Weighted Anderson clusters for a spin-(3/2, ½) Heisenberg strip with two sites and two triangles per cell

Each cell n ∈ ℤ has spins aₙ and bₙ of lengths 3/2 and ½ (ħ = 1), and

H = Σₙ [aₙ·bₙ + bₙ·aₙ₊₂ + aₙ·aₙ₊₁ + aₙ·aₙ₊₂].

Bound the ground-state energy per cell, e, by sharing each coupling among its copies in a finite cluster, equally and then optimally.

Gaps come from the printed, rounded bounds.

If the translates of K add up to H, then e is at least K's lowest level. All bounds are verified and rounded outwards. On the consecutive sites a₁, b₁, a₂, b₂, a₃ (written a₁…a₃), equal shares give

K = (1/2) (a₁·b₁ + a₂·b₂ + a₁·a₂ + a₂·a₃) + b₁·a₃ + a₁·a₃.

The lowest sectors of K begin at −5.3072 for total spin ½ (8 multiplets), −4.738 for 3/2 (13), −3.665 for 5/2 (12) and −1.420 for 7/2 (8). So e ≥ −5.308.

The lowest multiplet has ⟨a₁·b₁⟩ = 0.42 and ⟨a₂·b₂⟩ = −1.24; ⟨a₁·a₂⟩ = −1.61 and ⟨a₂·a₃⟩ = −0.05. To first order, moving part of a positive coupling to a copy with a higher mean raises the level. Optimizing and rounding gives

K = a₁·b₁ + b₁·a₃ + 0.5 a₁·a₂ + 0.5 a₂·a₃ + a₁·a₃.

The lowest sectors of K begin at −(31 + √41)/8 ≈ −4.6754 for total spin ½, −(31 + √41)/8 ≈ −4.6754 for 3/2, −3.75 for 5/2 and −1.5 for 7/2. So e ≥ −4.676. These shares leave b₂ out altogether.

Matrix-product states of bond dimension χ give e ≤ −3.359 (χ = 2), −3.570 (χ = 4), −3.649 (χ = 8), −3.683 (χ = 16), −3.699 (χ = 32) and −3.704 (χ = 48). For 6 of the 9 clusters tried, picked by their results, the table has the lower bound with equal shares, that level's total spin, and the bound with optimized shares. A gap is the distance to −3.704 as a fraction of |e| ≈ 3.704.

cluster | spins | states | equal shares | total spin | gap | optimized | gap | time
a₁…a₃ | 5 | 256 | −5.308 | ½ | 43% | −4.676 | 26% | 0.04 s
a₁…b₃ | 6 | 512 | −5.310 | 1 | 43% | −4.661 | 26% | 0.07 s
a₁…a₄ | 7 | 2048 | −4.980 | ½ | 34% | −4.347 | 17% | 0.3 s
b₁…a₅ | 8 | 4096 | −4.952 | 0 | 34% | −4.344 | 17% | 0.5 s
b₁…b₅ | 9 | 8192 | −5.125 | ½ | 38% | −4.344 | 17% | 1 s
a₁…a₅ | 9 | 16384 | −4.405 | ½ | 19% | −3.989 | 7.7% | 2 s

So −3.989 ≤ e ≤ −3.704. The lower bound comes from the row a₁…a₅, whose shares are listed below. Optimized, a₁…a₄ already beats the −4.405 of nine spins with equal shares. On a₁…a₄ optimizing gains 0.633. With the rest kept equal, reweighting aₙ·bₙ alone recovers 47% of the unrounded gain; bₙ·aₙ₊₂ alone, 0.3%; aₙ·aₙ₊₁ alone, 70%; aₙ·aₙ₊₂ alone, 6% (separate gains need not add up).

On a₁…a₅, the rounded shares below, listed from left to right, prove e ≥ −3.989. At the optimum, some state of the lowest level gives all copies of a term one mean. The means are uncertified.

term | copies' means at equal shares | new shares | common mean at the optimum | trial state
aₙ·bₙ | −0.38, 0.42, 0.24, −1.01 | 0.38, 0.11, 0.51, 0 | −0.492 | −0.515
bₙ·aₙ₊₂ | −0.77, −0.93, −1.10 | 0.51, 0.11, 0.38 | −0.492 | −0.510
aₙ·aₙ₊₁ | −2.52, −0.46, −0.30, −1.54 | 0.16, 0.34, 0.34, 0.16 | −1.178 | −1.285
aₙ·aₙ₊₂ | −1.42, −2.65, −2.16 | 0.4, 0.2, 0.4 | −1.827 | −1.394

With coupling J on aₙ·aₙ₊₂, the cluster a₁…a₃ has these rounded best shares. The upper bounds use χ ≤ 16.

J | equal-share bound | shares of aₙ·bₙ | aₙ·aₙ₊₁ | e ≥ | e ≤
0.25 | −4.347 | 0.65, 0.35 | 0.5, 0.5 | −4.334 | −4.018
0.5 | −4.232 | 0.75, 0.25 | 0.5, 0.5 | −4.073 | −3.628
1.5 | −6.824 | 1, 0 | 0.5, 0.5 | −6.051 | −4.510
2 | −8.466 | 1, 0 | 0.5, 0.5 | −7.5 | −5.780